Onsager's bound for 34 line charges in a round harmonic trap

34 classical line charges (or point vortices) move in a plane: 4 of kind A (charge q = 1, stiffness s = 1) and 30 of kind B (charge q = 1, stiffness s = 2). A pair at distance r has the energy −qq′ ln r, and the trap gives each particle qsρ²/2, where ρ is its distance from the centre. A charge 10 of the same sign is fixed at the centre. Enclose the lowest energy E₀.

Bounds are rounded outwards (lower ones down, upper ones up). Percentage gaps come from the printed bounds.

Onsager's idea is to smear each charge over a disc of radius a. By Newton's theorem that can only lower the repulsions, and it adds the self-energy q²(1/8 − ½ ln a). The result is a charged fluid, whose energy is convex in its density, so it can't lie below the fluid's equilibrium.

The fluid. A layer that encloses the charge y balances at ρ² = y/s, and adds (y/2)(1 − ln(y/s)) per unit charge, whose integral is y²(3/8 − ¼ ln(y/s)). Stiffer kinds lie inside, with empty gaps between them.
kind | y | ρ | energy
B | 10 to 40 | 2.236 to 4.472 | −595.56
A | 40 to 44 | 6.325 to 6.633 | −230.00
The total is −825.56.

Smearing also raises a particle's trap energy by (1/4)qsa². The two costs are least at a² = q/s, when the disc has the fluid's density, and then total q²(3/8 − ½ ln a). The table uses the unrounded a.
kind | a | cost each | cost in all
A | 1 | 0.375 | 1.50
B | 0.7071 | 0.54829 | 16.45
Subtracting 17.95 gives E₀ ≥ −843.51.

The best of 300 numerical descents gives −843.51 ≤ E₀ ≤ −840.88. Its particles lie at these ρ:
kind | fluid | crystal | 2a | median distance to the nearest particle of any kind
A | 6.32–6.63 | 4 at 6.42 | 2.00 | 2.64
B | 2.24–4.47 | 13 at 2.83–2.84, 17 at 3.84–4.02 | 1.41 | 1.21

Overlapping discs account for 0.9% of the gap (uncertified, from unrounded values): 41 BB pairs within 1.41, the closest at 1.18. The rest is the smeared crystal's energy above the fluid's. Relative to Σq² = 34, the gap is 7.7%. Other shapes, each at its best size, do no better:
smearing | lower bound | gap
hollow rings | −845.15 | 13%
Gaussian clouds | −844.16 | 9.6%
discs of one radius, 0.729 | −843.68 | 8.2%